An angle-dependent inverse-square term in two dimensions

(a) In polar coordinates in two dimensions, let K = −∇² − 4/r + V(θ)/r² with V = 1 − (1/2) cos θ + (1/4) cos 2θ (ħ²/2m = 1). Decide whether K is bounded below, and if so enclose its lowest energy E₀.
(b) As in (a), with V = 1 − (1/2) cos θ + (1/2) cos 2θ.
(c) As in (a), with V = 1 − (1/2) cos θ + cos 2θ.

Bounds are rounded outwards (lower ones down, upper ones up). Gaps and percentages come from the rounded numbers as printed.

(a) Let Λ be the lowest level of the angular operator H = −d²/dθ² + V. The radial problem has Λ/r², so by Hardy's inequality K is bounded below if Λ > 0, and not if Λ < 0. The ground state of H has no node, so work among states even in θ. With c = cos θ ∈ [−1, 1], V = c²/2 − c/2 + 3/4.

For real W(θ), integrating ‖ψ′ + Wψ‖² by parts gives H = A†A + U, with A = d/dθ + W and U = V + W′ − W². As A†A ≥ 0, Λ ≥ inf U, and a number lies under U if the difference can be written with no negative term. With W = (bc + a) sin θ, U = b²c⁴ + 2abc³ + (a² − b² + 2b + 1/2)c² + (−2ab + a − 1/2)c − a² − b + 3/4, and inf U is largest near a = 0.356 and b = −0.242. For W = (9/25 − 6c/25) sin θ,
  W′ = −12c²/25 + 9c/25 + 6/25 and W² = −36c⁴/625 + 108c³/625 − 9c²/125 − 108c/625 + 81/625
  U = 36c⁴/625 − 108c³/625 + 23c²/250 + 41c/1250 + 2151/2500
  U − 171/200 = (c + 1/6)²[(1 − c)(84/625 − 36c/625) + 1/150] + (1/75)(c − 1/3)² ≥ 0
so Λ ≥ 171/200 = 0.855.

Take ψ = 1 + 2c/5, so that ψ′ = −(2/5) sin θ. Averaging over the normalized measure, ⟨cⁿ⁺²⟩/⟨cⁿ⟩ = (n + 1)/(n + 2) and odd moments vanish, so ⟨c²⟩ = 1/2 and ⟨c⁴⟩ = 3/8. Then
  norm = ⟨4c²/25 + 4c/5 + 1⟩ = 2/25 + 1 = 27/25
  kinetic = ⟨−4c²/25 + 4/25⟩ = −2/25 + 4/25 = 2/25
  potential = ⟨2c⁴/25 + 8c³/25 + 11c²/50 + c/10 + 3/4⟩ = 3/100 + 11/100 + 3/4 = 89/100
and Λ ≤ (2/25 + 89/100)/(27/25) = 97/108 < 0.8982.

So K is bounded below. Its Friedrichs extension has E₀ = −16/(1 + 2√Λ)², which increases with Λ: E₀ ≥ −16/(1 + 2√(171/200))² > −1.9708 and E₀ ≤ −16/(1 + 2√(97/108))² < −1.9085.

So −1.9708 ≤ E₀ ≤ −1.9085, a gap of 3.3% of the binding energy. Numerically (uncertified) E₀ ≈ −1.91232. On the same scale the lower bound misses it by 3.1%, and the upper by 0.20%.

(b) With c = cos θ ∈ [−1, 1], V = c² − c/2 + 1/2.

With W = (bc + a) sin θ, U = b²c⁴ + 2abc³ + (a² − b² + 2b + 1)c² + (−2ab + a − 1/2)c − a² − b + 1/2, and inf U is largest near a = 0.295 and b = −0.444. For W = (3/10 − 9c/20) sin θ,
  W′ = −9c²/10 + 3c/10 + 9/20 and W² = −81c⁴/400 + 27c³/100 + 9c²/80 − 27c/100 + 9/100
  U = 81c⁴/400 − 27c³/100 − c²/80 + 7c/100 + 43/50
  U − 21/25 = (81/400)(c² − 2c/3 − 1/4)² + (c + 1)(3/800 − c/800) + 23/6400 ≥ 0
so Λ ≥ 21/25 = 0.84.

Take ψ = 1 + c/3 − c²/6, so that ψ′ = (c/3 − 1/3) sin θ. Averaging over the normalized measure, ⟨cⁿ⁺²⟩/⟨cⁿ⟩ = (n + 1)/(n + 2) and odd moments vanish, so ⟨c²⟩ = 1/2, ⟨c⁴⟩ = 3/8 and ⟨c⁶⟩ = 5/16. Then
  norm = ⟨c⁴/36 − c³/9 − 2c²/9 + 2c/3 + 1⟩ = 1/96 − 1/9 + 1 = 259/288
  kinetic = ⟨−c⁴/9 + 2c³/9 − 2c/9 + 1/9⟩ = −1/24 + 1/9 = 5/72
  potential = ⟨c⁶/36 − c⁵/8 − 11c⁴/72 + 13c³/18 + 5c²/9 − c/6 + 1/2⟩ = 5/576 − 11/192 + 5/18 + 1/2 = 35/48
and Λ ≤ (5/72 + 35/48)/(259/288) = 230/259 < 0.8881.

So K is bounded below. Its Friedrichs extension has E₀ = −16/(1 + 2√Λ)², which increases with Λ: E₀ ≥ −16/(1 + 2√(21/25))² > −1.9936 and E₀ ≤ −16/(1 + 2√(230/259))² < −1.9227.

So −1.9936 ≤ E₀ ≤ −1.9227, a gap of 3.7% of the binding energy. Numerically (uncertified) E₀ ≈ −1.92407. On the same scale the lower bound misses it by 3.6%, and the upper by 0.071%.

(c) With c = cos θ ∈ [−1, 1], V = 2c² − c/2.

With W = (bc + a) sin θ, U = b²c⁴ + 2abc³ + (a² − b² + 2b + 2)c² + (−2ab + a − 1/2)c − a² − b, and inf U is largest near a = 0.226 and b = −0.846. For W = (9/40 − 17c/20) sin θ,
  W′ = −17c²/10 + 9c/40 + 17/20 and W² = −289c⁴/400 + 153c³/400 + 43c²/64 − 153c/400 + 81/1600
  U = 289c⁴/400 − 153c³/400 − 119c²/320 + 43c/400 + 1279/1600
  U − 73/100 = (289/400)(c² − 9c/34 − 3/10)² + (29/9600)(c − 6/5)² + 383c²/48000 ≥ 0
so Λ ≥ 73/100 = 0.73.

Take ψ = 1 + c/5 − 2c²/5, so that ψ′ = (4c/5 − 1/5) sin θ. Averaging over the normalized measure, ⟨cⁿ⁺²⟩/⟨cⁿ⟩ = (n + 1)/(n + 2) and odd moments vanish, so ⟨c²⟩ = 1/2, ⟨c⁴⟩ = 3/8 and ⟨c⁶⟩ = 5/16. Then
  norm = ⟨4c⁴/25 − 4c³/25 − 19c²/25 + 2c/5 + 1⟩ = 3/50 − 19/50 + 1 = 17/25
  kinetic = ⟨−16c⁴/25 + 8c³/25 + 3c²/5 − 8c/25 + 1/25⟩ = −6/25 + 3/10 + 1/25 = 1/10
  potential = ⟨8c⁶/25 − 2c⁵/5 − 36c⁴/25 + 59c³/50 + 9c²/5 − c/2⟩ = 1/10 − 27/50 + 9/10 = 23/50
and Λ ≤ (1/10 + 23/50)/(17/25) = 14/17 < 0.824.

So K is bounded below. Its Friedrichs extension has E₀ = −16/(1 + 2√Λ)², which increases with Λ: E₀ ≥ −16/(1 + 2√(73/100))² = −16/(1 + √73/5)² > −2.181 and E₀ ≤ −16/(1 + 2√(14/17))² < −2.019.

So −2.181 ≤ E₀ ≤ −2.019, a gap of 8.0% of the binding energy. Numerically (uncertified) E₀ ≈ −2.0249. On the same scale the lower bound misses it by 7.7%, and the upper by 0.29%.